A band-filling lower bound for the attractive Hubbard model on the tetragonal lattice of chains at n = 3/8

Spin-½ electrons move on an infinite three-dimensional lattice. The bond vectors, in the lattice basis, are of two types:
  α (chains): (1,0,0), with t = 1
  β (between chains): (0,1,0), (0,0,1), with t = 0.8
Each site has six bonds.

  H = −Σ_bonds t T_ij + Σ_sites U d_i,

with T_ij = Σ_σ (c†_iσ c_jσ + h.c.), n_i = n_i↑ + n_i↓ and d_i = n_i↑ n_i↓. Here U = −2. There are n = 3/8 electrons per site, and e is the ground-state energy per site. How well does Pauli's principle for the Hubbard operators bound e?

Bounds are rounded outwards (lower ones down, upper ones up). Gaps and percentages come from the printed numbers.

All sites are equivalent, so a ground state averaged over lattice symmetries and spin rotations has ⟨n_iσ⟩ = 3/16. Split c_σ into ξ_σ = c_σ(1 − n_−σ) and η_σ = c_σ n_−σ. Their mean anticommutators are 13/16 and 3/16, with no cross term. On a site Σ_σ η†η = 2d and ξ†η = 0, so for any μ and λ, H − μN is a quadratic form in (ξ, η). Each level ε of the hopping matrix gives it the block [[ε − μ, ε − λ], [ε − λ, ε − μ − 1]]. Since 0 ≤ A†A ≤ {A, A†} for any sum A of these operators, the matching block of occupations lies between 0 and diag(13/16, 3/16). Its least energy f is the sum of the negative eigenvalues of that diagonal matrix times the form's block. They solve E² − τE + D = 0, with τ the product's trace and D its determinant. With both spins,
  e ≥ 0.375μ + 2 avg f(ε),
where avg is the mean over the levels.

The band is ε = −2 cos k₁ − 1.6 cos k₂ − 1.6 cos k₃. Let w sum the products of t over the walks of j steps from the origin to each site. By j:
    1: 1 on (−1,0,0), (1,0,0); 0.8 on (0,−1,0), (0,0,−1), (0,0,1), (0,1,0). Σw² = 4.56.
    2: 4.56 on (0,0,0); 1.6 on (−1,−1,0), (−1,0,−1), (−1,0,1), (−1,1,0), (1,−1,0), (1,0,−1), (1,0,1), (1,1,0); 1.28 on (0,−1,−1), (0,−1,1), (0,1,−1), (0,1,1); 1 on (−2,0,0), (2,0,0); 0.64 on (0,−2,0), (0,0,−2), (0,0,2), (0,2,0). Σw² = 51.4656.
    3: 10.68 on (−1,0,0), (1,0,0); 9.408 on 4 sites; 3.84 on 8 sites; 2.4 on 8 sites; 1.92 on 8 sites; 1.536 on 8 sites; 1 on (−3,0,0), (3,0,0); 0.512 on 4 sites. Σw² = 797.6256.
    4: 51.4656 on (0,0,0); 28.032 on 8 sites; 25.1904 on 4 sites; 19.36 on (−2,0,0), (2,0,0); 14.2336 on 4 sites; 7.68 on 8 sites; 6.144 on 16 sites; 3.84 on 8 sites; 3.2 on 8 sites; 2.4576 on 4 sites; 2.048 on 8 sites; 1.6384 on 8 sites; 1 on (−4,0,0), (4,0,0); 0.4096 on 4 sites. Σw² ≈ 14391.
    5: 160.528 on (−1,0,0), (1,0,0); 148.928 on 4 sites; 87.552 on 8 sites; 62.08 on 8 sites; 51.968 on 8 sites; 47.104 on 8 sites; 30.6 on (−3,0,0), (3,0,0); 18.432 on 4 sites; 15.36 on 16 sites; 12.8 on 8 sites; 12.288 on 8 sites; 8.192 on 16 sites; 6.4 on 8 sites; 5.12 on 8 sites; 4 on 8 sites; 3.2768 on 8 sites; 2.048 on 8 sites; 1.6384 on 8 sites; 1 on (−5,0,0), (5,0,0); 0.32768 on 4 sites. Σw² ≈ 283170.
The moment M_j = avg ε^j is (−1)^j w at the start, and M_2j = Σw². So M_2 = 4.56, M_4 = 51.4656, M_6 = 797.6256 and M_8 ≈ 14391, and odd ones vanish. Numbers marked ≈ are rounded from exact fractions, which the later steps use.

A site's |t| add up to 5.2, so x = ε/5.2 lies in [−1, 1], and any polynomial p(x) ≤ f there gives a bound. It suffices that p ≤ 0, p ≤ τ and p² − τp + D ≥ 0, which exact root isolation confirms. The mean of x^j is M_j/5.2^j, shown rounded where it is long.
  μ = −1.9, λ = −1.4: τ = ε + 1.7125, D = −39/1024, p = −2.445x² + 0.99x − 0.114, and −0.7125 + 2(−0.114 − 2.445 × 57/338) gives e ≥ −1.7652.
  μ = −2.6, λ = −2: τ = ε + 2.4125, D = (39/1280)ε + 0.024375, p = −1.559x⁴ + 1.94x³ − 0.576x² − 0.017x − 0.001, and −0.975 + 2(−0.001 − 0.576 × 57/338 − 1.559 × 0.070389) gives e ≥ −1.3908.
  μ = −2.4, λ = −1.8: τ = ε + 2.2125, D = (39/1280)ε + 117/6400, p = 2.604x⁶ − 1.468x⁵ − 3.762x⁴ + 3.091x³ − 0.354x² − 0.106x − 0.006, and −0.9 + 2(−0.006 − 0.354 × 57/338 − 3.762 × 0.070389 + 2.604 × 0.040344) gives e ≥ −1.3509.
For the last, with each entry rounded from its exact value:
ε | τ | D | roots | f | p
−5.2 | −2.988 | −0.140 | −3.034, 0.046 | −3.034 | −3.035
−3.9 | −1.688 | −0.101 | −1.745, 0.058 | −1.745 | −1.808
−2.6 | −0.388 | −0.061 | −0.508, 0.120 | −0.508 | −0.576
−1.3 | 0.913 | −0.021 | −0.023, 0.935 | −0.023 | −0.063
0 | 2.213 | 0.018 | 0.008, 2.204 | 0 | −0.006
1.3 | 3.513 | 0.058 | 0.017, 3.496 | 0 | −0.022
2.6 | 4.813 | 0.098 | 0.020, 4.792 | 0 | −0.001
3.9 | 6.113 | 0.137 | 0.023, 6.090 | 0 | −0.056
5.2 | 7.413 | 0.177 | 0.024, 7.389 | 0 | −0.001

Upper bounds come from trial states. Uncorrelated sites, filled at random so as to minimize just the on-site terms, have energy −0.375. A Hartree–Fock state with no appreciable local spins and about equal densities on all sites gives e ≤ −1.2213. Separate rods holding 2/3 of the bonds, in matrix-product states of bond dimension 50, give e ≤ −1.0295. A gap is the distance from a lower bound to −1.2213, relative to the energy −0.375 + 1.2213 = 0.8463 gained over the uncorrelated sites.

Higher degrees use longer walks:
highest degree allowed | μ | λ | lower bound | gap | seconds
2 | −1.9 | −1.4 | −1.7652 | 64% | 0.3
4 | −2.6 | −2 | −1.3908 | 20% | 0.2
6 | −2.4 | −1.8 | −1.3509 | 15% | 0.2
8 | −2.27 | −1.66 | −1.3234 | 12% | 0.3
12 | −2.3 | −1.75 | −1.2966 | 8.9% | 0.4
16 | −2.29 | −1.73 | −1.2886 | 8.0% | 0.5
24 | −2.25 | −1.7 | −1.2819 | 7.2% | 1

Bounding the two parts of H separately gives −1.1650 for the free band (at degree 24) and −0.375 for the on-site term, or −1.5400 together, a gap of 38%. The table's last row closes 81% of that. With λ = μ, so that no multiple of ξ†η = 0 is added to H − μ Σ c†c, degree 24 gives −1.4878 in place of −1.2819.

Anderson's bound instead spreads one cell of H − μN over equivalent terms of an operator h on the sites 011 101 110 111 112 211, numbered from 1, and takes its lowest level over all particle numbers. Sites are named by position, so 100 is the site at (1,0,0). The best weights, at μ = −2.36, round to
  h = −(T_14 + T_46)/2 − 1.6(T_24 + T_34 + T_45)/3 − 0.1(d_2 + d_3 + d_5)/3 − 1.9 d_4 + 0.06(n_2 + n_3 + n_5)/3 + 2.3 n_4.
With 0, 1, 2, … electrons the lowest levels are about 0.00, −0.48, −1.019, −1.019, −1.019, −1.017, −1.017, −1.015, −1.015, −1.013, −1.013, 1.34, 2.72. The proved minimum gives e ≥ −1.0190 − 2.36 × 0.375 = −1.9040. A separate certificate, not shown, has less rounded coefficients, and its own minimum over all particle numbers gives −1.9039.
Below, n varies, and new upper bounds are from mean-field states.
n | separate parts | degree 24 | cluster | upper bound
1/4 | −1.1323 | −0.9401 | −1.3479 | −0.9040
3/8 | −1.5400 | −1.2819 | −1.9039 | −1.2213
1/2 | −1.8850 | −1.5753 | −2.1682 | −1.4967
3/4 | −2.4220 | −2.0466 | −2.5803 | −1.9394
1 | −2.7668 | −2.3728 | −2.8798 | −2.2528
The cluster never beats the degree-24 bound here.

Result: −1.2819 ≤ e ≤ −1.2213, a gap of 7.2%. The lower bound comes from band filling at degree 24, by a separate certificate that is not shown.